Quantum Max Cut on a graph with 7 vertices and 10 edges

On 7 qubits, hᵢⱼ = (1 − SWAPᵢⱼ)/2 projects on a singlet. Bound the top eigenvalue λ of Σ hᵢⱼ over the 10 edges 1–2, 1–5, 2–3, 2–7, 3–4, 3–6, 4–5, 5–6, 5–7, 6–7.

Bounds are rounded outwards (lower ones down, upper ones up). Percentages come from the printed bounds, and the share of λ that the matching achieves is rounded down.

Any state's score bounds λ from below. A maximum cut, {1,4,6,7} | {2,3,5}, misses 2–3, 6–7, and scores 8/2 as a product state. Singlets on the matching 2–7, 3–6, 4–5 leave 1/4 on the other edges, and score 3 + 7/4 = 4.75.

From above, a star of d edges has Σh ≤ (d+1)/2, so the positive parts of 2⟨h⟩ − 1 form a fractional matching. Its dual, yᵢ + yⱼ ≥ 1 with y = 1/2 on every vertex, gives λ ≤ (10 + 3.5)/2 = 6.75.

Squares of Hermitian operators are nonnegative, and expand by h² = h and {hᵢⱼ, hᵢₖ} = (hᵢⱼ + hᵢₖ − hⱼₖ)/2. Images are under (1 4)(2 3)(6 7).
  (5 − 3(h₁₂ + h₂₇) − h₂₃)² = 25 − 15(h₁₂ + h₂₇) − 6h₂₃ − 1.5(h₁₃ + h₃₇) − 4.5h₁₇, weight 4, 2 images
  (7 − 4(h₁₂ + h₂₇) − 2h₂₃)² = 49 − 28(h₁₂ + h₂₇) − 16h₂₃ − 4(h₁₃ + h₃₇) − 8h₁₇, weight 3, 2 images
  (3 − 2(h₁₅ + h₄₅))² = 9 − 6(h₁₅ + h₄₅) − 2h₁₄, weight 24
  (3 − 2(h₅₆ + h₅₇ + h₆₇))² = 9 − 6(h₅₆ + h₅₇ + h₆₇), weight 24
The weighted sum is ≥ 0, with constant 2×4×25 + 2×3×49 + 24×9 + 24×9 = 926. Dropping non-edges, each coefficient of −h should reach 144:
  1–2, 3–4: 4×15 + 3×28 = 144
  1–5, 4–5: 24×6 = 144
  2–3: 2×4×6 + 2×3×16 = 144
  2–7, 3–6: 4×15 + 3×28 = 144
  5–6, 5–7: 24×6 = 144
  6–7: 24×6 = 144
So λ ≤ 926/144 < 6.4306.

Diagonalization certifies 5.87687 ≤ λ ≤ 5.87688. Measured from the lower end, the stars are 15% off and these squares 9.4%. At level k of a hierarchy, a semidefinite program finds the best sum of squares of degree-k polynomials in Paulis or swaps:
  Pauli level 1 (12 moments): λ ≤ 8.1436, 39% off
  swap level 1 (69 moments): λ ≤ 5.9789, 1.7% off
  Pauli level 2 (69 moments): λ ≤ 5.9011, 0.41% off
  swap level 2 (125 moments, 0.7 s): λ ≤ 5.87688, <0.001% off

Uncertified ⟨h⟩ at swap level 1 (in brackets, the top eigenstate), for one edge of each symmetry class: 0.65 (0.57) on 1–2, 0.66 (0.65) on 1–5, 0.48 (0.50) on 2–3, 0.74 (0.79) on 2–7, 0.40 (0.45) on 5–6, 0.58 (0.46) on 6–7. The relaxation puts 7.699 on the 21 pairs within {1…7}, where a total spin ≥ 1/2 allows (7 − 1)(7 + 3)/8 = 7.5. That constraint alone gives 5.9231, closing 55% of the gap.

Total spin 7/2 scores 0. For each lower total spin S, the top eigenvalue, and its bound from swap level 1 with ⟨hS²⟩ = S(S+1)⟨h⟩ imposed:
  S = 5/2, irrep [6,1], dimension 7 − 1 = 6: x/2 ≈ 2.707, where x² − 8x + 14 = 0; bound 2.708
  S = 3/2, irrep [5,2], dimension 21 − 7 = 14: 4.791; bound 4.827
  S = 1/2, irrep [4,3], dimension 35 − 21 = 14: 5.877; bound 5.914
Only S = 1/2 has a bound reaching λ.

By the printed squares alone, the matching achieves 4.75/6.4306 ≥ 73.8% of λ. With an integral matching the star formula would read (10 + 3)/2 = 6.5, and the squares prove that too.